Boundary terms in a cluster bound for the t–J model on the square lattice of plaquettes at n = 1/4

Spin-½ electrons move on an infinite two-dimensional lattice with sites A, B, C and D in each cell, and the operators c are projected so that no site is doubly occupied. Each cell's bonds, with the far end's cell offset in brackets, are of two types:
  α (in plaquettes): A–B, A–C, B–D, C–D, with t = 1, J = 0.5
  β (between plaquettes): B–A(1,0), D–C(1,0), C–A(0,1), D–B(0,1), with t = 0.7, J = 0.24
Each site has four bonds.

  H = Σ_bonds [−t T_ij + J(S_i·S_j − (1/4) n_i n_j)],

with T_ij = Σ_σ (c†_iσ c_jσ + h.c.), n_i = n_i↑ + n_i↓ and S_i the spin at i. There are n = 1/4 electrons per site, or 1 per cell, and e is the ground-state energy per site.

Take the cluster A00 B00 C00 D00 A01 B01, with sites numbered 1 to 6 in that order. Sites are named by position, so B10 is site B of cell (1,0). Which equalities between the means of equivalent operators raise its lower bound on e most, starting from equal weights?

Bounds are rounded outwards (lower ones down, upper ones up). Gaps and percentages come from the printed numbers.

Averaging a ground state over the lattice's symmetries keeps its energy and gives equivalent terms equal means. All sites are equivalent. So if a cluster operator h has the same total coefficient, for each type of term, as one cell of H − μ Σ n_i, then 4e − μ = ⟨h⟩, which is at least the lowest level λ of h over all sectors of particle number and Sᶻ. Each bound has its own best μ, and a cluster's means refer to a mixture of the lowest states of h with the right density. The cluster has the bonds α 12 13 24 34 56, β 35 46. Equal weights give
  h = −0.8(T_12 + T_13 + T_24 + T_34 + T_56) − 1.4(T_35 + T_46) + 0.4(S_1·S_2 + S_1·S_3 + S_2·S_4 + S_3·S_4 + S_5·S_6) − 0.1(n_1 n_2 + n_1 n_3 + n_2 n_4 + n_3 n_4 + n_5 n_6) + 0.48(S_3·S_5 + S_4·S_6) − 0.12(n_3 n_5 + n_4 n_6) − μ[(2/3)(n_1 + n_2 + n_3 + n_4 + n_5 + n_6)],
and e ≥ −0.8073 at μ ≈ −2.45. The largest sector has 90 states. Some of the means that should agree are (uncertified)
  T_12 0.259, T_13 0.385, T_34 0.500, T_56 0.437;
  S_1·S_2 −0.005, S_1·S_3 −0.014, S_3·S_4 −0.058, S_5·S_6 −0.029;
  n_1 n_2 0.006, n_1 n_3 0.018, n_3 n_4 0.077, n_5 n_6 0.039;
  n_1 0.139, n_3 0.341, n_5 0.270.

Upper bounds come from trial states. Uncorrelated sites, filled at random, have energy −37/3200. A Fermi sea with one fixed spin direction on each site (a net spin of 0.12 per site) gives e ≤ −0.5698. Separate strips holding 7/8 of the bonds, in matrix-product states of bond dimension 120, give e ≤ −0.6005. A gap is the distance from a lower bound to −0.6005, relative to the energy −37/3200 + 0.6005 ≈ 0.5889 gained over the uncorrelated sites.

If operators F and G are equivalent in the lattice, a multiple of F − G may be added to h, and the best one forces ⟨F⟩ = ⟨G⟩. Below, operators are averaged over the permutations generated by (1 2)(3 4)(5 6). We write S_ij = ½ c†_i σ c_j + h.c. (σ being the Pauli matrices). For the five types of operator whose means disagree most, among simple ones on up to three orbitals, imposing just the most violated relation gives
  T_34 − T_12, with mean 0.241: e ≥ −0.7912;
  n_3 − n_1, with mean 0.202: e ≥ −0.7802;
  n_3 T_24 − n_1 T_24, with mean 0.072: e ≥ −0.7913;
  n_3 n_4 − n_1 n_2, with mean 0.071: e ≥ −0.7913;
  S_1·S_24 − S_3·S_24, with mean 0.054: e ≥ −0.7913.
Each step below makes such trials and keeps the best, reoptimizing all coefficients. An arrow is a translation, and ~ another symmetry.
step | F | G | their sites | ⟨F⟩, ⟨G⟩ before | both after | lower bound | its rise as a share of the starting gap
1 | n_3 | n_1 | C00 ~ A00 | 0.341, 0.139 | 0.253 | −0.7802 | 13%
2 | T_12 | T_34 | A00 B00 ~ C00 D00 | 0.465, 0.425 | 0.442 | −0.7785 | 0.8%
3 | n_1 n_3 | n_5 n_6 | A00 C00 ~ A01 B01 | 0.031, 0.020 | 0.027 | −0.7779 | 0.3%
4 | n_1 T_24 | n_3 T_12 | A00 B00 D00 ~ C00 A00 B00 | 0.076, 0.071 | 0.072 | −0.7777 | 0.1%
5 | n_5 T_46 | n_3 T_46 | A01 D00 B01 ~ C00 D00 B01 | 0.062, 0.059 | 0.059 | −0.7768 | 0.4%
6 | T_56 | T_13 | A01 B01 ~ A00 C00 | 0.440, 0.428 | 0.432 | −0.7768 | 0%
7 | T_12 | T_13 | A00 B00 ~ A00 C00 | 0.437, 0.432 | 0.433 | −0.7764 | 0.2%

Steps 4 and 5 bring in operators that h did not contain. Rounded to three decimals, the final certificate, at μ = −2.469, adds to h
  2.924(n_3 − n_1) + 0.689(T_12 − T_34) + 0.7(n_1 n_3 − n_5 n_6) + 1.78(n_1 T_24 − n_3 T_12) + 0.31(n_5 T_46 − n_3 T_46) − 0.012(T_56 − T_13) + 0.657(T_12 − T_13).
With 0, 1, 2, … electrons the lowest levels are about 0.00, −0.636, −0.637, −0.21, 0.63, 3.48, 7.82. The proved minimum gives e ≥ [−0.6366 − 2.469]/4 = −0.7764.

Optimizing the weights of H's terms imposes 11 relations and gives −0.7766. Whole families add to that:
family | more relations | lower bound | share of that gap closed
+ n_k T_ij | 7 | −0.7764 | 0.1%
+ the families on up to three orbitals together | 23 | −0.7764 | 0.1%
The single family's largest mismatch at the optimized weights is n_1 T_34 0.0713 against n_3 T_12 0.0706.
The families S_k·S_ij, n_k n_i n_j and n_k S_i·S_j, with 16 relations in all, gain next to nothing alone and have no row. The last row took 0.1 s from a warm start, and the seven chosen relations reach 100% of its gain over their starting point.

The gap 0.1759 of the best bound splits among the terms of H by the difference of their uncertified means:
term | coefficient per site | mean in the bound | in the best trial state | part of the gap
T_ij on α bonds | −1 | 0.433 | 0.425 | 0.008
S_i·S_j on α bonds | 0.5 | −0.021 | −0.014 | 0.004
T_ij on β bonds | −0.7 | 0.465 | 0.229 | 0.165
Three smaller terms, not listed, make up −0.001.

Result: −0.7764 ≤ e ≤ −0.6005, a gap of 30%. The lower bound comes from step 7, as worked above. The best mean-field energy found, −0.5698, is too high by 0.0307 to 0.2066.